The best shape of cluster for the ionic Hubbard model on the body-centred cubic lattice at n = 1

Spin-½ electrons move on an infinite three-dimensional lattice with sites A and B in each cell. Each cell's bonds, with the far end's cell offset in brackets, are A–B, B–A(1,0,0), B–A(0,1,0), B–A(0,0,1), B–A(1,1,0), B–A(1,0,1), B–A(0,1,1), B–A(1,1,1). Each site has eight bonds.

  H = −Σ_bonds t T_ij + Σ_sites [(U/2) q_i² + ε q_i],

with T_ij = Σ_σ (c†_iσ c_jσ + h.c.) and q_i = n_i − 1. Here t = 1 and U = 4; ε = 2 on A; ε = −2 on B. There is n = 1 electron per site, and e is the ground-state energy per site.

Which of these clusters of five sites gives the highest lower bound on e? Sites are named by position, so B100 is site B of cell (1,0,0).
  (a) A001 B001 B010 A011 A012
  (b) A000 B000 B001 B010 A011
  (c) B000 A001 B001 A002 B002
  (d) A000 B000 A001 B001 A002
  (e) A000 B000 A001 A010 A011
  (f) A000 B000 A001 B001 A011
  (g) B000 A001 B001 B010 A011
  (h) B000 A001 B001 A011 A101
  (i) B000 B001 B010 A011 A111

Bounds are rounded outwards (lower ones down, upper ones up). Gaps come from the printed numbers.

Averaging a ground state over the lattice's symmetries keeps its energy and gives equivalent terms equal means. So if a cluster operator h has the same total coefficient, for each type of term, as one cell of H − μ Σ q_i, then 2e = ⟨h⟩, which is at least the lowest level λ of h over all sectors of particle number and Sᶻ. Each bound has its own best μ, and a cluster's means refer to a mixture of the lowest states of h with the right density. A cell has eight bonds, so with the sites numbered as listed, equal weights are:
cluster | bonds | shape | weight of a bond | of a site (A, B)
(a) | 12 24 25 34 | tree | 2 | 1/3, 1/2
(b) | 12 25 35 45 | tree | 2 | 1/2, 1/3
(c) | 12 23 34 45 | path | 2 | 1/2, 1/3
(d) | 12 23 34 45 | path | 2 | 1/3, 1/2
(e) | 12 23 24 25 | star | 2 | 1/4, 1
(f) | 12 23 25 34 45 | 4-ring, one dangling site | 8/5 | 1/3, 1/2
(g) | 12 15 23 35 45 | 4-ring, one dangling site | 8/5 | 1/2, 1/3
(h) | 12 14 15 23 34 35 | three 4-rings | 4/3 | 1/3, 1/2
(i) | 14 15 24 25 34 35 | three 4-rings | 4/3 | 1/2, 1/3

Upper bounds come from trial states. Uncorrelated sites, filled at random so as to minimize just the on-site terms, have energy 0. A Hartree–Fock state with no appreciable local spins and about equal densities on equivalent sites gives e ≤ −1.7131. Separate rods holding 9/16 of the bonds, in matrix-product states of bond dimension 50, give e ≤ −1.2701. A gap is the distance from a lower bound to −1.7131, relative to the energy 1.7131 gained over the uncorrelated sites.

Each bound is at its best μ. N lists the particle numbers in one optimal mixture, with uncertified probabilities.
cluster | equal weights | optimized weights | gap | N | seconds
(a) | −4.6279 | −4.0623 | 137% | 4 (0.34), 5 (0.57), 6 (0.09) | 0.2
(b) | −4.6279 | −4.0623 | 137% | 4 (0.09), 5 (0.57), 6 (0.34) | 0.2
(c) | −4.8234 | −4.6832 | 173% | 5 (0.73), 6 (0.27) | 0.1
(d) | −4.8234 | −4.6832 | 173% | 4 (0.27), 5 (0.73) | 0.1
(e) | −3.5098 | −3.5098 | 105% | 4 (0.75), 5 (0.25) | 0.1
(f) | −3.9291 | −3.6597 | 114% | 4 (0.41), 5 (0.59) | 0.2
(g) | −3.9291 | −3.6597 | 114% | 5 (0.59), 6 (0.41) | 0.2
(h) | −3.0873 | −3.0873 | 80% | 4 (0.55), 5 (0.45) | <0.1
(i) | −3.0873 | −3.0873 | 80% | 5 (0.45), 6 (0.55) | <0.1

Clusters (h) and (i) tie for best either way.

The weights of (d), at μ = 0.53, round to
  h = −2.58(T_12 + T_45)/2 − 5.42(T_23 + T_34)/2 + 0.01(q_1² + q_5²)/2 + 1.99 q_3² + 2(q_2² + q_4²)/2 − 0.18(q_1 + q_5)/2 + 1.65 q_3 − 2.53(q_2 + q_4)/2.
With 0, 1, 2, … electrons the lowest levels are about 5.06, −0.39, −5.14, −7.50, −9.365, −9.367, −9.333, −8.50, −7.53, −3.12, 2.94. The proved minimum gives e ≥ −9.3666/2 = −4.6833. A separate certificate, not shown, has less rounded coefficients, and its own minimum over all particle numbers gives −4.6832.

For (h) the weights, at μ = 0.51, round to
  h = −8(T_12 + T_14 + T_15 + T_23 + T_34 + T_35)/6 + 2(q_2² + q_4² + q_5²)/3 + 2(q_1² + q_3²)/2 + 1.49(q_2 + q_4 + q_5)/3 − 2.51(q_1 + q_3)/2.
The levels are about 5.02, 0.38, −3.88, −5.52, −6.174, −6.175, −6.147, −5.28, −4.34, −0.82, 2.98. The proved minimum gives e ≥ −6.1748/2 = −3.0874. A separate certificate with less rounded coefficients gives −3.0873.

The gap 1.3742 of (h) splits among the terms of H by the difference of their uncertified means:
term | coefficient per site | mean in the bound | in the best trial state | part of the gap
T_ij | −4 | 0.8055 | 0.4756 | 1.320
q_i² on A | 1 | 0.6171 | 0.6597 | 0.043
q_i² on B | 1 | 0.6230 | 0.6597 | 0.037
q_i on A | 1 | −0.5526 | −0.5652 | −0.013
q_i on B | −1 | 0.5526 | 0.5652 | −0.013

Two shapes can share H, each adding its own λ. Pairing (h) with (i) gives −3.0869, and pairing it with (a), (b), (c), (d), (e), (f) or (g) gains nothing at this precision.

Result: −3.0869 ≤ e ≤ −1.7131, a gap of 80%. The lower bound comes from pairing (h) with (i), by a separate certificate that is not shown.

With U tripled, the optimized bounds become (a) −2.6691, (b) −2.6691, (c) −3.1119, (d) −3.1119, (e) −2.2720, (f) −2.2896, (g) −2.2896, (h) −1.9138 and (i) −1.9138, so the lead is unchanged.